Choosing operators to bound the splitting between two spin states: 4 electrons in 4 orbitals of the anion C=CC[CH2-] with its C1–C2 bond stretched to 2.95 Å

The anion C₄H₇⁻ (SMILES C=CC[CH2-], with its heavy atoms numbered from the left), with its C1–C2 bond stretched from 1.35 to 2.95 Å. Bond lengths in Å: C1–H5 1.08. We keep 4 electrons in 4 localized RHF/6-31G* orbitals, and freeze the other 28. Filled in the mean field: 1 = σ(C1–H5), 2 = p(C1). Empty: 3 = p′(C1), 4 = σ*(C1–H5).

Let a_p and b_p remove an up and a down electron from orbital p, and E_pq = a_p†a_q + b_p†b_q. Then H = Σ h_pq E_pq + ½ Σ (pq|rs) (E_pq E_rs − δ_qr E_ps) is defined by these rounded integrals, with h_pq = h_qp and (pq|rs) = (qp|rs) = (rs|pq). Any others are set to zero. That can drop small repulsion integrals, apart from their mean field, which we add to h. With that and the rounding, this H is only a model of the active space. Energies are in millihartree.
h11 = −2102, h22 = −1557, h33 = −1496, h44 = −1209, h12 = −53, h13 = 38, h14 = −183, h24 = −25, h34 = −80
(11|11) = 682, (11|22) = 467, (11|33) = 459, (11|44) = 636, (22|22) = 552, (22|33) = 489, (22|44) = 453, (33|33) = 571, (33|44) = 452, (44|44) = 642
(12|12) = 46, (13|13) = 43, (14|14) = 154, (23|23) = 32, (24|24) = 28, (34|34) = 30
(11|13) = −24, (11|14) = 14, (11|23) = −6, (11|24) = 9, (11|34) = −4, (22|12) = 23, (22|13) = −4, (22|14) = 99, (22|23) = 9, (22|24) = 11, (22|34) = −14, (33|12) = 7, (33|13) = 15, (33|14) = 111, (33|23) = 12, (33|34) = −4, (44|13) = −17, (44|14) = −13, (44|23) = −2, (44|24) = 9, (44|34) = −5
(12|13) = −3, (12|14) = 4, (12|23) = 7, (12|24) = 30, (12|34) = −2, (13|14) = 12, (13|23) = 8, (13|24) = −3, (13|34) = 29, (14|23) = 2, (14|24) = −4, (23|24) = 3, (23|34) = 4

Let E₁ be the lowest energy of this finite-basis H for 4 electrons with total spin 0 (sector 1), and E₂ that for 4 electrons with total spin 1 (sector 2), in the same orbitals. To bound E₂ − E₁ we need both energies from both sides. ⟨H⟩ is linear in the moments γ_pq = ⟨E_pq⟩ and Γ(pq|rs) = ⟨E_pq E_rs⟩ − δ_qr γ_ps, the spin-free one- and two-electron reduced density matrices (RDMs). As H is real, we can take the state to be real, with γ_pq = γ_qp and Γ(pq|rs) = Γ(rs|pq) = Γ(qp|sr). Minimizing ⟨H⟩ over all values of the moments that meet a chosen set of necessary conditions is a semidefinite program, and gives a lower bound (the variational 2-RDM method, or bootstrap).

Our operators are the excitations E_pq, the triplet excitations M_pq = √6 b_p†a_q, the singlet pairs S_pq = b_q a_p + b_p a_q, the triplet pairs T_pq = √6 a_q a_p, the hole pairs S† and T†, and c_p = √2 a_p and c†. The square roots only clear fractions. Averaging a state over all directions of its spin leaves γ and Γ unchanged, so we always do so, for trial states too. Then γ and Γ determine the averages of our operators' products. Normal ordering gives
⟨S_pq†S_rs⟩ = Γ(pr|qs) + Γ(ps|qr)
⟨T_pq†T_rs⟩ = Γ(pr|qs) − Γ(ps|qr)
For holes, add 2δ_pq w_rs + 2δ_rs w_pq − δ_ps w_rq − δ_rq w_ps to each Γ(pq|rs), where w = δ − γ.

The N-representability conditions that we impose are:
- Sum rules, two for the number of electrons and one for the total spin: in sector 1, Σ γ_pp = 4, Σ_r Γ(pq|rr) = 3γ_pq and Σ_r Γ(pr|rq) = 0, and in sector 2, Σ γ_pp = 4, Σ_r Γ(pq|rr) = 3γ_pq and Σ Γ(pq|qp) = −4.
- Box bounds: 0 ≤ γ_pp ≤ 2, 0 ≤ Γ(pp|qq) ≤ 4, and any other γ is within ±1 and Γ within ±2.
- ⟨A†A⟩ ≥ 0 for each single operator A above.
- The square O†O has ⟨O†O⟩ ≥ 0 for every real combination O of the operators in a chosen basis, so that their moment matrix ⟨A†B⟩ is positive semidefinite. It has a block for each type of operator, and the constant 1 counts as type E. Complete blocks give the P (S, T), Q (S†, T†) and G (E, M) conditions.

This H is small enough to diagonalize, so we do that first. To make a trial state for each sector, we take the main kets of its exact lowest state, and optimize and round their amplitudes. Each trial state, which we don't normalize, gives an upper bound. In its kets, pq creates the singlet pair a_p†b_q† + a_q†b_p†, pp creates a_p†b_p†, and a lone p creates a_p†.
ψ₁ = 200|11 22⟩ − 76|11 33⟩ + 26|11 23⟩ − 18|22 44⟩ − 15|11 34⟩ + 6|11 24⟩ + 6|33 44⟩ − 5|11 44⟩ − 4|12 33⟩ − 4|22 33⟩ − 3|13 22⟩ + 3|13 24⟩ − 3|22 34⟩ − 2|12 44⟩ − 2|23 44⟩ + |13 44⟩ + |14 23⟩
Its energy is U₁ ≈ −4336.187, and its correlation energy, counted from its first ket, is 28. The orbitals hold 1.98, 1.71, 0.28 and 0.03 electrons.

ψ₂ = 100|11 2 3⟩ + 22|11 2 4⟩ − 9|44 2 3⟩ − 8|33 1 2⟩ − 5|22 1 3⟩ − 5|34 1 2⟩ + 4|12 3 4⟩ − 2|22 1 4⟩ − |11 3 4⟩ − |14 2 3⟩
Its energy is U₂ ≈ −4402.637, and its correlation energy, counted from the determinant of its most occupied natural orbitals, is 16.2. The orbitals hold 1.97, 1.00, 0.96 and 0.07 electrons. We also solve each sector with complete blocks beforehand, and use those bounds and the exact energies to decide when to stop.

Each sector's gap is its U minus its lower bound, a gain is a rise of that bound, and the window on E₂ − E₁ is the sum of the two gaps. We use one basis for both sectors. We start with these operators in the basis:
Complete blocks: E, M
The bounds are then −4350.27 and −4414.34.

At each step we look for single operators or groups of up to three that would rule out either sector's minimizer, and shortlist them by cheap estimates that use the trial states. We try each candidate by solving both sectors again, and keep the one that narrows the window most per operator. Those that we show or work through are picked afterwards: the winner, the best for each sector alone, and a sample that favours the better ones. We give each with the lowest eigenvalue that its block would have at each sector's minimizer. It can gain only where that is negative. Choices are made before rounding, and ties or very near ties are broken arbitrarily. Gains, losses and computed bounds follow from the rounded gaps, so a very small gain or loss shows as zero. Moments, matrix entries, weights and other diagnostics are each rounded from unrounded values, so they can disagree in the last digits, or show as zero when small. Numbers are computed in floating point unless they are called proved. Proved bounds are rounded outwards, and their differences come from the printed numbers. By the minimizer we mean the optimal moments, taken near their analytic centre if they aren't unique.

The dual solution is a certificate: it writes ⟨H⟩ as the bound plus nonnegative terms, such as weighted squares. A term's slack is its value in ψ, so the slacks add up to the gap and show where the bound, or ψ, falls short. In a tight certificate, an operator's square can therefore have a large weight only if the operator nearly annihilates ψ. A certificate's split into squares isn't unique, so squares that we quote in different places can come from different splits.

Step 1. The gaps are 14.08 and 11.70. We try 16 candidates, and show 7.
Sector 1. Terms with most slack, taking at most one from each block: the square of M13 + 0.62 M12 − 0.54 M34 + 0.47 M22 + … with weight 24 has 3.2; the square of E14 + 0.83 E12 − 0.67 E13 − 0.35 + … with weight 41 has 1.8.
Sector 1. The off-diagonal moments that lower the minimizer's energy most, relative to ψ₁, are Γ(14|14) = −0.24 (−0.17 in ψ₁; coefficient 154 in ⟨H⟩, counting every term with this moment), Γ(13|13) = −0.21 (−0.03 in ψ₁; coefficient 43 in ⟨H⟩), Γ(24|24) = −0.20 (−0.04 in ψ₁; coefficient 28 in ⟨H⟩) and Γ(12|12) = −0.06 (0.02 in ψ₁; coefficient 46 in ⟨H⟩).
Sector 2. Terms with most slack: the square of M14 + 0.44 M44 + 0.26 M13 − 0.24 M11 + … with weight 68 has 2.3; the square of E12 + 0.78 E24 − 0.34 E11 + 0.74 + … with weight 99 has 1.8.
The minimizer in sector 1 has Γ(13|13) = −0.21 (−0.03 in ψ₁; coefficient 43 in ⟨H⟩), Γ(12|12) = −0.06 (0.02 in ψ₁; coefficient 46 in ⟨H⟩), Γ(22|22) = 1.51 (1.68 in ψ₁), γ11 = 1.96, γ22 = 1.61, γ33 = 0.39, Γ(11|11) = 1.96, Γ(23|23) = −0.65 and Γ(33|33) = 0.28. For O = S11† + 0.9 S22† + 0.5 S33†,
⟨O†O⟩ = [4 − 4γ11 + 2Γ(11|11)] + 0.81[4 − 4γ22 + 2Γ(22|22)] + 0.25[4 − 4γ33 + 2Γ(33|33)] + 3.6Γ(12|12) + 2Γ(13|13) + 1.8Γ(23|23) = 0.08 + 0.47 + 0.75 − 0.22 − 0.42 − 1.17 = −0.51, against 0.16 in ψ₁.
add | eigenvalue in sector 1 | in sector 2 | gain in sector 1 | in sector 2
S11, S22, S44 | −0.066 | −0.19 | 5.41 | 2.25
S13, S14 | −0.0034 | −0.0011 | 0.22 | 0.03
S22, S44 | −0.0035 | −0.12 | 0.03 | 0.53
S11†, S22† | 0.039 | −0.22 | 0.00 | 2.58
S11†, S22†, S33† | −0.25 | −0.28 | 5.83 | 3.88
S11†, S22†, S44† | −0.045 | −0.27 | 1.97 | 3.43
S11†, S33†, S44† | −0.054 | −0.18 | 3.64 | 2.24
We keep S11†, S22† and S33†. To see why S22† and S33† go together, note that S22†|11 33⟩ = S33†|11 22⟩. These kets have amplitudes −76 and 200 in ψ₁, so they cancel in S22† + 0.38 S33†. Its square averages to 0.041 in ψ₁, against 0.52 for S22† alone. The new certificate in sector 1 has S33† in the square of S11† + 0.69 S22† + 0.34 S33†, with weight 24, and its cross terms with S33† supply 22 of the coefficient 32 of Γ(23|23) in ⟨H⟩.

Step 2. The gaps are 8.25 and 7.82. We try 14 candidates, and show 9.
Sector 2. Slack in each block or other part of the certificate, leaving out any that rounds to zero: E 3.2, M 3.6, S† 1.0.
Sector 2. Terms with most slack: the square of M44 − 0.7 M11 − 0.59 M14 + 0.44 M34 + … with weight 36 has 1.7; the square of E44 + 0.91 E34 + 0.89 E11 − 1.88 + … with weight 54 has 1.4.
The minimizer in sector 1 has Γ(24|24) = −0.207 (−0.04 in ψ₁; coefficient 28 in ⟨H⟩), Γ(22|22) = 1.68 and Γ(44|44) = 0.0230. For O = S44 + 0.12 S22,
⟨O†O⟩ = 2Γ(44|44) + 0.0288Γ(22|22) + 0.48Γ(24|24) = 0.0460 + 0.0484 − 0.0994 = −0.0050, against 0.061 in ψ₁.
add | eigenvalue 1 | eigenvalue 2 | gain 1 | gain 2
S11, S22, S44 | −0.051 | −0.15 | 3.33 | 2.02
S11, S44 | −0.0032 | −0.016 | 0.05 | 0.71
S22, S33, S44 | −0.16 | −0.23 | 2.22 | 2.69
S22, S44 | −0.0045 | −0.13 | 0.04 | 0.96
S33, S44 | 0.044 | −0.17 | 0.00 | 1.49
S13† | −0.00044 | −0.0019 | 0.00 | 0.01
S24† | −0.00068 | −0.00067 | 0.01 | 0.01
S34†, S44† | −0.10 | −0.12 | 3.58 | 2.39
S44† | −0.086 | −0.061 | 3.32 | 1.55
We keep S44†, which puts a singlet pair into σ*(C1–H5). Note that S11†|22 44⟩ = S44†|11 22⟩. These kets have amplitudes −18 and 200 in ψ₁, so they cancel in S11† + 0.09 S44†. Its square averages to 0.0029 in ψ₁, against 0.033 for S11† alone. The new certificate in sector 1 has S44† in the square of S11† + 0.13 S22† + 0.11 S44† + 0.1 S33†, with weight 100, and its cross terms with S44† supply 45 of the coefficient 154 of Γ(14|14) in ⟨H⟩.

Step 3. The gaps are 4.93 and 6.27. We try 12 candidates, and show 9.
The minimizer in sector 2 has Γ(24|24) = −0.06 (0.00 in ψ₂; coefficient 28 in ⟨H⟩). For A = S22†, B = S33†, C = S44† and D = S24†,
⟨A†A⟩ = 4 − 4γ22 + 2Γ(22|22) = 0.00501
⟨A†B⟩ = 2Γ(23|23) = −0.0063, ⟨B†B⟩ = 4 − 4γ33 + 2Γ(33|33) = 0.167
⟨A†C⟩ = 2Γ(24|24) = −0.1234, ⟨B†C⟩ = 2Γ(34|34) = −0.175, ⟨C†C⟩ = 4 − 4γ44 + 2Γ(44|44) = 3.73
⟨A†D⟩ = −2γ24 + 2Γ(22|24) = −0.031, ⟨B†D⟩ = 2Γ(23|43) = 0.00, ⟨C†D⟩ = −2γ24 + 2Γ(24|44) = −0.03, ⟨D†D⟩ = 2 − γ22 − γ44 + Γ(22|44) + Γ(24|42) = 0.95
So O = A + 0.1B + 0.04C + 0.03D has ⟨O†O⟩ = −0.0010, against 0.0079 in ψ₂.
add | eigenvalue 1 | eigenvalue 2 | gain 1 | gain 2
S11, S22, S44 | −0.035 | −0.12 | 2.12 | 1.53
S11, S44 | −0.0062 | −0.015 | 0.22 | 0.68
S13, S14 | −0.0015 | −0.0012 | 0.07 | 0.03
S22, S33, S44 | −0.12 | −0.20 | 1.26 | 1.99
S12† | −0.0036 | −0.00080 | 0.09 | 0.01
S13† | −0.0011 | −0.0020 | 0.01 | 0.04
S23† | −0.000088 | −0.0010 | 0.00 | 0.03
S24† | −0.00028 | −0.0013 | 0.02 | 0.05
S34† | −0.019 | −0.046 | 0.26 | 0.84
We keep S11, S22 and S44. Note that S44|22 44⟩ = S11|11 22⟩. These kets have amplitudes −18 and 200 in ψ₁, so they cancel in S44 + 0.09 S11. Its square averages to 0.0034 in ψ₁, against 0.033 for S44 alone. The new certificate in sector 1 has S11 in the square of S44 + 0.09 S11 + 0.04 S22, with weight 122, and its cross terms with S11 supply 46 of the coefficient 154 of Γ(14|14) in ⟨H⟩.

Step 4. The gaps are 2.808 and 4.74. We try 17 candidates, and show 6.
Sector 2. Terms with most slack: the square of M44 − 0.75 M11 − 0.25 M43 + 0.15 M13 + … with weight 81 has 1.5; the square of E13 + 0.98 E34 + 0.53 E44 − 1.08 + … with weight 35 has 0.8.
Sector 2. Off the diagonal, the energy is lowered most by Γ(14|14) = −0.188 (−0.168 in ψ₂; coefficient 154 in ⟨H⟩), Γ(34|34) = −0.06 (0.00 in ψ₂; coefficient 30 in ⟨H⟩), Γ(12|24) = −0.100 (−0.074 in ψ₂; coefficient 60 in ⟨H⟩) and Γ(14|22) = −0.030 (−0.025 in ψ₂; coefficient 198 in ⟨H⟩).
The minimizer in sector 2 has Γ(11|44) = 0.091 (0.099 in ψ₂) and Γ(11|14) = −0.034 (−0.028 in ψ₂; coefficient 28 in ⟨H⟩). For A = S14†, B = S11† and C = S33†,
⟨A†A⟩ = 2 − γ11 − γ44 + Γ(11|44) + Γ(14|41) = 0.0060
⟨A†B⟩ = −2γ14 + 2Γ(11|14) = −0.0096, ⟨B†B⟩ = 4 − 4γ11 + 2Γ(11|11) = 0.044
⟨A†C⟩ = 2Γ(13|43) = −0.0238, ⟨B†C⟩ = 2Γ(13|13) = −0.021, ⟨C†C⟩ = 4 − 4γ33 + 2Γ(33|33) = 0.160
So O = A + 0.3B + 0.2C has ⟨O†O⟩ = −0.0014, against 0.0030 in ψ₂.
add | eigenvalue 1 | eigenvalue 2 | gain 1 | gain 2
S14 | −0.0026 | −0.00018 | 0.158 | 0.01
S33 | −0.024 | −0.11 | 0.153 | 0.82
S14† | −0.0068 | −0.0061 | 0.111 | 0.18
S14†, S34† | −0.018 | −0.049 | 0.417 | 0.70
S34† | −0.011 | −0.049 | 0.267 | 0.69
T13, T14, T23 | −0.0059 | 0.011 | 0.020 | 0.00
We keep S33, which takes a singlet pair from p′(C1). The new certificate in sector 2 has S33 in the square of S44 + 0.32 S33 + 0.24 S22 + 0.1 S11, with weight 18, and its cross terms with S33 supply 24 of the coefficient 30 of Γ(34|34) in ⟨H⟩.

Step 5. The gaps are 2.655 and 3.92. We try 16 candidates, and show 8.
The minimizer in sector 2 has Γ(13|13) = −0.021 (0.000 in ψ₂; coefficient 43 in ⟨H⟩) and Γ(13|14) = −0.005 (0.018 in ψ₂; coefficient 24 in ⟨H⟩). For A = S11†, B = S33†, C = S34† and D = S44†,
⟨A†A⟩ = 4 − 4γ11 + 2Γ(11|11) = 0.046
⟨A†B⟩ = 2Γ(13|13) = −0.041, ⟨B†B⟩ = 4 − 4γ33 + 2Γ(33|33) = 0.173
⟨A†C⟩ = 2Γ(13|14) = −0.010, ⟨B†C⟩ = −2γ34 + 2Γ(33|34) = −0.405, ⟨C†C⟩ = 2 − γ33 − γ44 + Γ(33|44) + Γ(34|43) = 0.99
⟨A†D⟩ = 2Γ(14|14) = −0.37, ⟨B†D⟩ = 2Γ(34|34) = 0.00, ⟨C†D⟩ = −2γ34 + 2Γ(34|44) = −0.43, ⟨D†D⟩ = 4 − 4γ44 + 2Γ(44|44) = 3.76
So O = A + B + 0.5C + 0.1D has ⟨O†O⟩ = −0.11, against 0.013 in ψ₂.
add | eigenvalue 1 | eigenvalue 2 | gain 1 | gain 2
S12 | −0.00089 | −0.0019 | 0.044 | 0.02
S13 | −0.0031 | −0.0017 | 0.168 | 0.02
S14 | −0.0073 | −0.0061 | 0.172 | 0.06
S24 | −0.00018 | −0.0094 | 0.003 | 0.12
S34 | −0.0021 | −0.0044 | 0.057 | 0.05
S14† | −0.0057 | −0.011 | 0.098 | 0.51
S23† | −0.000083 | −0.00071 | 0.000 | 0.01
S34† | −0.012 | −0.055 | 0.262 | 0.76
We keep S34†, which puts a singlet pair into p′(C1) and σ*(C1–H5). Note that S33†|11 2 4⟩ = −2 S34†|11 2 3⟩. These kets have amplitudes 22 and 100 in ψ₂, so they cancel in S33† + 0.44 S34†. Its square averages to 0.011 in ψ₂, against 0.18 for S33† alone. The new certificate in sector 2 has S34† in the square of S11† + 0.81 S33† + 0.65 S22† + 0.37 S34† + …, with weight 10, and its cross terms with S34† supply 14 of the coefficient 24 of Γ(13|14) in ⟨H⟩.

Step 6. The gaps are 2.393 and 3.16. We try 15 candidates, and show 10.
Sector 1. Terms with most slack: the square of E14 + 0.89 E33 + 0.81 E22 − 1.62 + … with weight 198 has 0.5; the square of M14 + 0.97 M44 − 0.58 M13 + 0.36 M24 + … with weight 24 has 0.31; the square of S11† + 0.14 S22† + 0.1 S33† + 0.1 S44† + … with weight 86 has 0.28.
The minimizer in sector 2 has Γ(13|43) = −0.0195 (−0.0164 in ψ₂; coefficient 58 in ⟨H⟩), Γ(11|44) = 0.090 (0.099 in ψ₂), Γ(14|41) = −0.050 and Γ(33|33) = 0.011. For O = S33 + 0.8 S14,
⟨O†O⟩ = 2Γ(33|33) + 0.64[Γ(11|44) + Γ(14|41)] + 3.2Γ(13|43) = 0.0220 + 0.0256 − 0.0624 = −0.0148, against 0.0008 in ψ₂.
add | eigenvalue 1 | eigenvalue 2 | gain 1 | gain 2
S12 | −0.00087 | −0.0024 | 0.048 | 0.02
S14 | −0.0081 | −0.011 | 0.215 | 0.12
S23 | −0.0017 | −0.061 | 0.007 | 0.12
S24 | −0.00021 | −0.012 | 0.004 | 0.12
S34 | −0.0025 | −0.0071 | 0.090 | 0.10
S13† | −0.0054 | −0.0024 | 0.046 | 0.04
S14† | −0.012 | −0.0086 | 0.151 | 0.16
S23† | −0.0025 | −0.00061 | 0.013 | 0.00
T13, T14, T23 | −0.010 | 0.0054 | 0.139 | 0.00
T23†, T24† | −0.0030 | 2.0 | 0.071 | 0.00
We keep S14, which takes a singlet pair from σ(C1–H5) and σ*(C1–H5). Since S14 takes an electron from the nearly empty σ*(C1–H5), it nearly annihilates ψ₁, and its square averages to only 0.012 there. The new certificate in sector 1 has S14 in the square of S44 − 0.47 S14 − 0.18 S33 + 0.08 S11 + …, with weight 64, and its cross terms with S14 supply 22 of the coefficient 58 of Γ(13|43) in ⟨H⟩.

Step 7. The gaps are 2.178 and 3.04. We try 18 candidates, and show 8.
The minimizer in sector 1 has γ33 = 0.308 (0.282 in ψ₁) and γ44 = 0.034 (0.029 in ψ₁). For A = T14† and B = T23†,
⟨A†A⟩ = 6 − 3γ11 − 3γ44 + Γ(11|44) − Γ(14|41) = 0.0095
⟨A†B⟩ = Γ(12|43) − Γ(13|42) = 0.0250, ⟨B†B⟩ = 6 − 3γ22 − 3γ33 + Γ(22|33) − Γ(23|32) = 0.043
So O = A − 0.5B has ⟨O†O⟩ = −0.0048, against 0.0029 in ψ₁.
add | eigenvalue 1 | eigenvalue 2 | gain 1 | gain 2
S13 | −0.0063 | −0.0051 | 0.383 | 0.47
S13† | −0.0015 | −0.0040 | 0.003 | 0.07
S14† | −0.010 | −0.0032 | 0.133 | 0.08
S23† | −0.0024 | −0.0021 | 0.007 | 0.01
S23†, S24† | −0.0049 | −0.010 | 0.029 | 0.11
T14, T23 | −0.0038 | 0.14 | 0.017 | 0.00
T14†, T23† | −0.0038 | 0.043 | 0.017 | 0.00
T14†, T23†, T24† | −0.010 | 0.035 | 0.068 | 0.00
We keep S13, which takes a singlet pair from σ(C1–H5) and p′(C1). Note that S14|11 2 4⟩ = S13|11 2 3⟩. These kets have amplitudes 22 and 100 in ψ₂, so they cancel in S14 − 0.22 S13. Its square averages to 0.00053 in ψ₂, against 0.046 for S14 alone. The new certificate in sector 2 has S13 in the square of S14 − 0.2 S13 − 0.15 S44 + 0.07 S33 + …, with weight 172.

Step 8. The gaps are 1.795 and 2.568. We try 17 candidates, and show 9.
Sector 2. Terms with most slack: the square of M11 − 0.91 M44 − 0.24 M13 + 0.22 M43 + … with weight 47 has 1.0; the square of E12 + 0.83 E24 − 0.5 E33 + 0.77 + … with weight 32 has 0.42.
Sector 2. Off the diagonal, the energy is lowered most by Γ(14|14) = −0.178 (−0.168 in ψ₂; coefficient 154 in ⟨H⟩), Γ(14|33) = −0.032 (−0.025 in ψ₂; coefficient 222 in ⟨H⟩), Γ(14|22) = −0.030 (−0.025 in ψ₂; coefficient 198 in ⟨H⟩) and Γ(12|24) = −0.087 (−0.074 in ψ₂; coefficient 60 in ⟨H⟩).
The minimizer in sector 2 has Γ(11|14) = −0.034 (−0.028 in ψ₂; coefficient 28 in ⟨H⟩) and Γ(12|13) = 0.009 (0.000 in ψ₂; coefficient −6 in ⟨H⟩). For A = S14†, B = S23†, C = S11† and D = S33†,
⟨A†A⟩ = 2 − γ11 − γ44 + Γ(11|44) + Γ(14|41) = 0.0061
⟨A†B⟩ = Γ(12|43) + Γ(13|42) = 0.0105, ⟨B†B⟩ = 2 − γ22 − γ33 + Γ(22|33) + Γ(23|32) = 0.043
⟨A†C⟩ = −2γ14 + 2Γ(11|14) = −0.0074, ⟨B†C⟩ = 2Γ(12|13) = 0.018, ⟨C†C⟩ = 4 − 4γ11 + 2Γ(11|11) = 0.038
⟨A†D⟩ = 2Γ(13|43) = −0.030, ⟨B†D⟩ = −2γ23 + 2Γ(23|33) = 0.010, ⟨C†D⟩ = 2Γ(13|13) = 0.005, ⟨D†D⟩ = 4 − 4γ33 + 2Γ(33|33) = 0.18
So O = A − 0.4B + 0.3C + 0.2D has ⟨O†O⟩ = −0.0066, against 0.0019 in ψ₂.
add | eigenvalue 1 | eigenvalue 2 | gain 1 | gain 2
S23 | −0.0030 | −0.071 | 0.009 | 0.202
S34 | −0.0031 | −0.0090 | 0.095 | 0.121
S12†, S13†, S14† | −0.010 | −0.0062 | 0.189 | 0.106
S13†, S14† | −0.0083 | −0.0024 | 0.139 | 0.049
S14† | −0.0050 | −0.0017 | 0.054 | 0.017
S14†, S23† | −0.0050 | −0.0084 | 0.055 | 0.226
S14†, S23†, S24† | −0.0068 | −0.0093 | 0.116 | 0.388
S23†, S24† | −0.0012 | −0.0083 | 0.027 | 0.032
T13, T14, T23 | −0.0072 | 0.012 | 0.019 | 0.000
We keep S34, which takes a singlet pair from p′(C1) and σ*(C1–H5). Since S34 takes an electron from the nearly empty σ*(C1–H5), it nearly annihilates ψ₂, and its square averages to only 0.019 there. The new certificate in sector 2 has S34 in the square of S14 − 0.4 S34 − 0.25 S13 − 0.14 S44 + …, with weight 81, and its cross terms with S34 supply 16 of the coefficient 58 of Γ(13|34) in ⟨H⟩.

Step 9. The gaps are 1.700 and 2.447. We try 16 candidates, and show 10.
Sector 1. Slack by part: E 0.54, M 0.74, S 0.27, S† 0.15.
Sector 1. Terms with most slack: the square of E33 + 0.97 E14 + 0.89 E22 − 1.79 + … with weight 131 has 0.37; the square of M33 + 0.86 M22 + 0.84 M44 + 0.83 M14 + … with weight 40 has 0.25; the square of S44 + 0.93 S14 + 0.27 S33 − 0.25 S13 + … with weight 45 has 0.18.
The minimizer in sector 2 has Γ(11|44) = 0.095 (0.099 in ψ₂) and γ44 = 0.0700 (0.0686 in ψ₂). For A = S14†, B = S33† and C = S24†,
⟨A†A⟩ = 2 − γ11 − γ44 + Γ(11|44) + Γ(14|41) = 0.0055
⟨A†B⟩ = 2Γ(13|43) = −0.0297, ⟨B†B⟩ = 4 − 4γ33 + 2Γ(33|33) = 0.180
⟨A†C⟩ = −γ12 + Γ(12|44) + Γ(14|42) = −0.052, ⟨B†C⟩ = 2Γ(23|43) = 0.00, ⟨C†C⟩ = 2 − γ22 − γ44 + Γ(22|44) + Γ(24|42) = 0.95
So O = A + 0.2B + 0.05C has ⟨O†O⟩ = −0.0020, against 0.00091 in ψ₂.
add | eigenvalue 1 | eigenvalue 2 | gain 1 | gain 2
S12 | −0.00081 | −0.0058 | 0.047 | 0.110
S23 | −0.0048 | −0.094 | 0.015 | 0.205
S24 | −0.00045 | −0.017 | 0.010 | 0.159
S12† | −0.0022 | −0.000017 | 0.018 | 0.000
S12†, S13†, S14† | −0.0074 | −0.0042 | 0.154 | 0.158
S12†, S23† | −0.0042 | −0.0026 | 0.071 | 0.002
S13†, S14†, S23† | −0.0064 | −0.0072 | 0.146 | 0.329
S14†, S23†, S24† | −0.0037 | −0.0084 | 0.077 | 0.475
S14†, S24† | −0.0034 | −0.0050 | 0.062 | 0.386
S23†, S24† | −0.0013 | −0.0047 | 0.028 | 0.047
We keep S14† and S24†.

With 14 operators added, the gaps are 1.638 and 2.061. We stop here, because little is left to gain in this way. Complete blocks would leave 1.276 and 1.780. This is what each of the earlier choices is now worth:
operators | loss in sector 1 if removed | in sector 2
S11†, S22†, S33† | 5.69 | 5.04
S44† | 1.70 | 0.101
S11, S22, S44 | 2.75 | 1.86
S33 | 0.366 | 0.364
S34† | 0.437 | 0.026
S14 | 0.207 | 0.704
S13 | 0.206 | 0.709
S34 | 0.051 | 0.182

The sum-of-squares certificate for the conditions that we chose, rounded to rational numbers and verified in exact arithmetic, proves E₁ ≥ −4337.825. These are some of its main squares:
weight | operator | slack
130 | E14 + 0.76 E33 + 0.67 E22 − 1.34 + … | 0.30
99 | M44 + 0.64 M22 + 0.63 M33 − 0.16 M14 + … | 0.12
49 | M33 + 0.96 M22 − 0.2 M34 + 0.18 M43 + … | 0.12
49 | E33 + 0.91 E22 − 0.38 E34 − 1.84 + … | 0.10

The sum-of-squares certificate for the conditions that we chose, rounded to rational numbers and verified in exact arithmetic, proves E₂ ≥ −4404.698. These are some of its main squares:
weight | operator | slack
245 | M14 + 0.22 M11 − 0.2 M34 − 0.17 M13 + … | 0.70
219 | S14 − 0.25 S13 − 0.24 S34 − 0.24 S44 + … | 0.02
164 | E44 + 0.98 E11 − 0.32 E13 − 2.02 + … | 0.10
26 | M44 − 0.22 M43 + 0.09 M12 + 0.08 M11 + … | 0.43

With the trial states, we have proved −4337.825 ≤ E₁ ≤ −4336.186 and −4404.698 ≤ E₂ ≤ −4402.637, and so −68.512 ≤ E₂ − E₁ ≤ −64.812. In particular, sector 2 is the lower. This holds for this rounded H, and is not a bound for the real molecule. Our earlier diagonalization gave E₂ − E₁ ≈ −66.497.